Four spins coupled to two boson modes

X and Z are Pauli matrices, a string is a product of them, and a₁ and a₂ annihilate bosons. Enclose the lowest eigenvalue E₀ of
  (a) H = Z₃Z₄ − 2X₁ − 4X₂ − 2X₃ − 2X₄ + a₁†a₁ + (a₁ + a₁†)(Z₁ + Z₃ + Z₄) + a₂†a₂ + (a₂ + a₂†)(Z₂ + 2Z₃)
  (b) H = −2Z₃Z₄ − 4X₁ − 3X₂ − 3X₃ − 3X₄ + a₁†a₁ + (a₁ + a₁†)(Z₁ + Z₃ + Z₄) + 2a₂†a₂ + (a₂ + a₂†)(Z₂ + 2Z₃)
  (c) H = Z₃Z₄ − X₁ − 4X₂ − X₃ − 3X₄ + a₁†a₁ + (a₁ + a₁†)(Z₁ + 2Z₃ + Z₄) + 2a₂†a₂ + (a₂ + a₂†)(Z₂ + Z₃)
  (d) H = −Z₃Z₄ − X₁ − X₂ − 4X₃ − X₄ + a₁†a₁ + (a₁ + a₁†)(2Z₁ + Z₃ + Z₄) + 4a₂†a₂ + (a₂ + a₂†)(2Z₂ + Z₃)

Bounds are rounded outwards (lower ones down, upper ones up). Percentages come from the rounded numbers as printed.

(a) A mode of frequency ω that couples to a spin operator Q has ωa†a + (a + a†)Q = ω(a + Q/ω)†(a + Q/ω) − Q²/ω. The first term is nonnegative, and is dropped. Here Q²/ω is
  (Z₁ + Z₃ + Z₄)²/1 = 3 + 2Z₁Z₃ + 2Z₁Z₄ + 2Z₃Z₄, for a₁
  (Z₂ + 2Z₃)²/1 = 5 + 4Z₂Z₃, for a₂
so H ≥ −8 + K, with K = −Z₃Z₄ − 2X₁ − 4X₂ − 2X₃ − 2X₄ − 2Z₁Z₃ − 2Z₁Z₄ − 4Z₂Z₃. On any set of mutually anticommuting strings P, Σ⟨P⟩² ≤ 1, because the operator Σ⟨P⟩P has the mean Σ⟨P⟩² and squares to that same number. These inequalities can be added with weights. The weighted sets
  4 × {X₁, Z₁Z₃}
  1 × {X₃, Z₁Z₃}
  8 × {X₂, Z₂Z₃}
  1 × {X₃, Z₂Z₃}
  4 × {X₄, Z₁Z₄}
  2 × {Z₃Z₄, X₃}
add up to 2⟨Z₃Z₄⟩² + 4⟨X₁⟩² + 8⟨X₂⟩² + 4⟨X₃⟩² + 4⟨X₄⟩² + 5⟨Z₁Z₃⟩² + 4⟨Z₁Z₄⟩² + 9⟨Z₂Z₃⟩² ≤ 20. By Cauchy–Schwarz, with each squared coupling divided by its coefficient in that sum,
  ⟨K⟩² ≤ 20·(1/2 + 4/4 + 16/8 + 4/4 + 4/4 + 4/5 + 4/4 + 16/9) = 1634/9,
so E₀ ≥ −21.4743.

For an upper bound, give the spins (⟨Z⟩, ⟨X⟩) = (−0.96, 0.28), (−0.8, 0.6), (−1, 0), (−0.96, 0.28), so that ⟨Q⟩ is −2.92 for a₁ and −2.8 for a₂. A coherent state with a = −⟨Q⟩/ω adds −⟨Q⟩²/ω, and ⟨H⟩ = (−1)·(−0.96) − 2·0.28 − 4·0.6 − 2·0.28 − 8.5264 − 7.84 = −18.9264.

Hence −21.4743 ≤ E₀ ≤ −18.9264, a gap of 13% of the trial energy's depth below the mean over all spin states with no bosons (at 0).

(b) Here Q²/ω is
  (Z₁ + Z₃ + Z₄)²/1 = 3 + 2Z₁Z₃ + 2Z₁Z₄ + 2Z₃Z₄, for a₁
  (Z₂ + 2Z₃)²/2 = 5/2 + 2Z₂Z₃, for a₂
so H ≥ −11/2 + K, with K = −4Z₃Z₄ − 4X₁ − 3X₂ − 3X₃ − 3X₄ − 2Z₁Z₃ − 2Z₁Z₄ − 2Z₂Z₃. The weighted sets
  5 × {X₁, Z₁Z₃}
  6 × {X₂, Z₂Z₃}
  3 × {X₁, Z₁Z₄}
  2 × {X₄, Z₁Z₄}
  6 × {Z₃Z₄, X₃}
  4 × {Z₃Z₄, X₄}
add up to 10⟨Z₃Z₄⟩² + 8⟨X₁⟩² + 6⟨X₂⟩² + 6⟨X₃⟩² + 6⟨X₄⟩² + 5⟨Z₁Z₃⟩² + 5⟨Z₁Z₄⟩² + 6⟨Z₂Z₃⟩² ≤ 26. By Cauchy–Schwarz,
  ⟨K⟩² ≤ 26·(16/10 + 16/8 + 9/6 + 9/6 + 9/6 + 4/5 + 4/5 + 4/6) = 4043/15,
so E₀ ≥ −21.9175.

For an upper bound, give the spins (⟨Z⟩, ⟨X⟩) = (−0.8, 0.6), (−0.6, 0.8), (−0.96, 0.28), (−0.96, 0.28), so that ⟨Q⟩ is −2.72 for a₁ and −2.52 for a₂. Then ⟨H⟩ = −2·(−0.96)·(−0.96) − 4·0.6 − 3·0.8 − 3·0.28 − 3·0.28 − 7.3984 − 0.5·6.3504 = −18.8968.

Hence −21.9175 ≤ E₀ ≤ −18.8968, a gap of 16% of the trial energy's depth below the mean over all spin states with no bosons (at 0).

(c) Here Q²/ω is
  (Z₁ + 2Z₃ + Z₄)²/1 = 6 + 4Z₁Z₃ + 2Z₁Z₄ + 4Z₃Z₄, for a₁
  (Z₂ + Z₃)²/2 = 1 + Z₂Z₃, for a₂
so H ≥ −7 + K, with K = −3Z₃Z₄ − X₁ − 4X₂ − X₃ − 3X₄ − 4Z₁Z₃ − 2Z₁Z₄ − Z₂Z₃. The weighted sets
  2 × {X₁, Z₁Z₃}
  2 × {X₃, Z₁Z₃}
  4 × {X₂, Z₂Z₃}
  2 × {X₄, Z₁Z₄}
  3 × {Z₃Z₄, X₄}
add up to 3⟨Z₃Z₄⟩² + 2⟨X₁⟩² + 4⟨X₂⟩² + 2⟨X₃⟩² + 5⟨X₄⟩² + 4⟨Z₁Z₃⟩² + 2⟨Z₁Z₄⟩² + 4⟨Z₂Z₃⟩² ≤ 13. By Cauchy–Schwarz,
  ⟨K⟩² ≤ 13·(9/3 + 1/2 + 16/4 + 1/2 + 9/5 + 16/4 + 4/2 + 1/4) = 4173/20,
so E₀ ≥ −21.4448.

For an upper bound, give the spins (⟨Z⟩, ⟨X⟩) = (1, 0), (0.28, 0.96), (1, 0), (0.96, 0.28), so that ⟨Q⟩ is 3.96 for a₁ and 1.28 for a₂. Then ⟨H⟩ = 0.96 − 4·0.96 − 3·0.28 − 15.6816 − 0.5·1.6384 = −20.2208.

Hence −21.4448 ≤ E₀ ≤ −20.2208, a gap of 6.1% of the trial energy's depth below the mean over all spin states with no bosons (at 0).

(d) Here Q²/ω is
  (2Z₁ + Z₃ + Z₄)²/1 = 6 + 4Z₁Z₃ + 4Z₁Z₄ + 2Z₃Z₄, for a₁
  (2Z₂ + Z₃)²/4 = 5/4 + Z₂Z₃, for a₂
so H ≥ −29/4 + K, with K = −3Z₃Z₄ − X₁ − X₂ − 4X₃ − X₄ − 4Z₁Z₃ − 4Z₁Z₄ − Z₂Z₃. The weighted sets
  6 × {X₃, Z₁Z₃}
  2 × {X₂, Z₂Z₃}
  3 × {X₁, Z₁Z₄}
  3 × {X₄, Z₁Z₄}
  5 × {Z₃Z₄, X₃}
add up to 5⟨Z₃Z₄⟩² + 3⟨X₁⟩² + 2⟨X₂⟩² + 11⟨X₃⟩² + 3⟨X₄⟩² + 6⟨Z₁Z₃⟩² + 6⟨Z₁Z₄⟩² + 2⟨Z₂Z₃⟩² ≤ 19. By Cauchy–Schwarz,
  ⟨K⟩² ≤ 19·(9/5 + 1/3 + 1/2 + 16/11 + 1/3 + 16/6 + 16/6 + 1/2) = 10716/55,
so E₀ ≥ −21.2084.

For an upper bound, give the spins (⟨Z⟩, ⟨X⟩) = (−1, 0), (−0.96, 0.28), (−0.96, 0.28), (−1, 0), so that ⟨Q⟩ is −3.96 for a₁ and −2.88 for a₂. Then ⟨H⟩ = −(−0.96)·(−1) − 0.28 − 4·0.28 − 15.6816 − 0.25·8.2944 = −20.1152.

Hence −21.2084 ≤ E₀ ≤ −20.1152, a gap of 5.4% of the trial energy's depth below the mean over all spin states with no bosons (at 0).